An exciton in a polarizable monolayer in a magnetic field

The Rytova–Keldysh attraction with screening length r₀ = 1 is v = ∫₀^∞ e^(−t) dt/√(r² + t²). In excitonic units the relative motion in the continuum plane has H = −½∇² + V, with V = −v + 0.005r² for equal masses and zero pseudomomentum in a field B = 0.2. Enclose E, the lowest level with angular momentum m = 0.

Bounds are rounded outwards (lower ones down, upper ones up), and coefficients so as to lower each tangent and raise the parabola. Gaps and percentages come from the printed numbers.

Near 0, v ≈ ln(1.123/r) + r, and far out v ≈ 1/r − 1/r³. Since V ≥ −1/r, the Coulomb level with no nodes, n = 1/2, gives E ≥ −1²/(2·0.5²) = −2. V is convex in 1/r, so it lies above its tangent at r = 0.61, −0.39 − 0.4016/r. Hence E ≥ −0.39 − 0.4016²/(2·0.5²) ≥ −0.713. V is concave in r², so it lies below the parabola −0.775 + 0.1024r² that touches at r = 1.5. Its frequency is ω = √0.2048, so E ≤ −0.775 + ω ≤ −0.322.

The positive function ψ = (r + 0.55)^(0.506) exp(−1.07r) has
  Hψ/ψ = V − 0.57245 + 0.075/r + 1.00142/(r + 0.55) + 0.124982/(r + 0.55)².
Interval arithmetic shows that this exceeds −0.552 everywhere, so by Barta's theorem E does too.
Some values, each from the unrounded v:
r | r·v | V | tangent | parabola | Hψ/ψ
0.04 | 0.135 | −3.37 | −10.4 | −0.775 | −0.0141
0.1 | 0.251 | −2.51 | −4.41 | −0.774 | −0.496
0.3 | 0.470 | −1.56 | −1.73 | −0.766 | −0.536
0.6 | 0.637 | −1.06 | −1.06 | −0.738 | −0.541
0.9 | 0.731 | −0.809 | −0.836 | −0.692 | −0.548
1 | 0.755 | −0.750 | −0.792 | −0.673 | −0.549
2 | 0.881 | −0.421 | −0.591 | −0.365 | −0.544
3 | 0.930 | −0.265 | −0.524 | 0.147 | −0.521
6 | 0.977 | 0.0172 | −0.457 | 2.91 | −0.387

Temple's E ≥ ⟨H⟩ − variance/(ρ − ⟨H⟩) needs a floor ρ under all but one level of m = 0. The tangent at r = 2.5, with n = 3/2, gives 0.046 − 0.9477²/(2·1.5²) ≥ −0.1536. That is used as ρ. The trial φ = (1 + 1.4r)exp(−1.4r) has Hφ = (1.96 − 1.372r)exp(−1.4r) + Vφ, so ⟨H⟩ ≈ 0.3267 − 0.8695 + 0.0085 = −0.5343, the first term being kinetic, with variance 0.0120. Subtracting 0.0120/0.381 gives E ≥ −0.566.

Lehmann's and Ritz's bounds from (1 + αr)exp(−αr), with a geometric sequence of α chosen afresh in each row. The moments (uncertified) are Ritz's, and the variance is that of the mixture with the highest Temple bound. Gaps are relative to the last ⟨v⟩.
functions | first α | ratio | ⟨r⟩ | ⟨v⟩ | variance | lower | upper | gap/⟨v⟩ | seconds, given the α
1 | 1.4 | – | 1.11 | 0.870 | 0.012 | −0.566 | −0.534 | 0.039 | 0.03
2 | 1.2 | 3 | 1.25 | 0.817 | 0.0016 | −0.5427 | −0.5384 | 0.0052 | 0.02
3 | 1.2 | 3 | 1.25 | 0.817 | 7.1e-4 | −0.5402 | −0.5384 | 0.0022 | 0.02
5 | 0.6 | 2 | 1.22 | 0.827 | 2.4e-4 | −0.53938 | −0.53875 | 7.6e-4 | 0.03
8 | 0.6 | 2 | 1.22 | 0.827 | 5.2e-6 | −0.538766 | −0.538751 | 1.8e-5 | 0.04
12 | 0.3 | 2 | 1.22 | 0.827 | 6.9e-7 | −0.5387546 | −0.5387529 | 2.1e-6 | 0.06
17 | 0.5 | 1.5 | 1.22 | 0.827 | 5.2e-7 | −0.5387545 | −0.5387532 | 1.6e-6 | 0.08

So −0.5387545 ≤ E ≤ −0.5387532. Half of the variance comes from r < 0.095 with one function, and from r < 6.4 with 17. Relative to ⟨v⟩, the earlier lower bounds fall short of the best upper one by 177% (Coulomb), 21% (tangent) and 1.6% (Barta).

Varying B:
B | tangent | parabola | lower | upper
0.07 | −0.715 | −0.332 | −0.54818 | −0.54817
0.14 | −0.714 | −0.328 | −0.54420 | −0.54415
0.2 | −0.713 | −0.322 | −0.53876 | −0.53875
0.28 | −0.712 | −0.312 | −0.52907 | −0.52903
0.56 | −0.7 | −0.259 | −0.47756 | −0.47749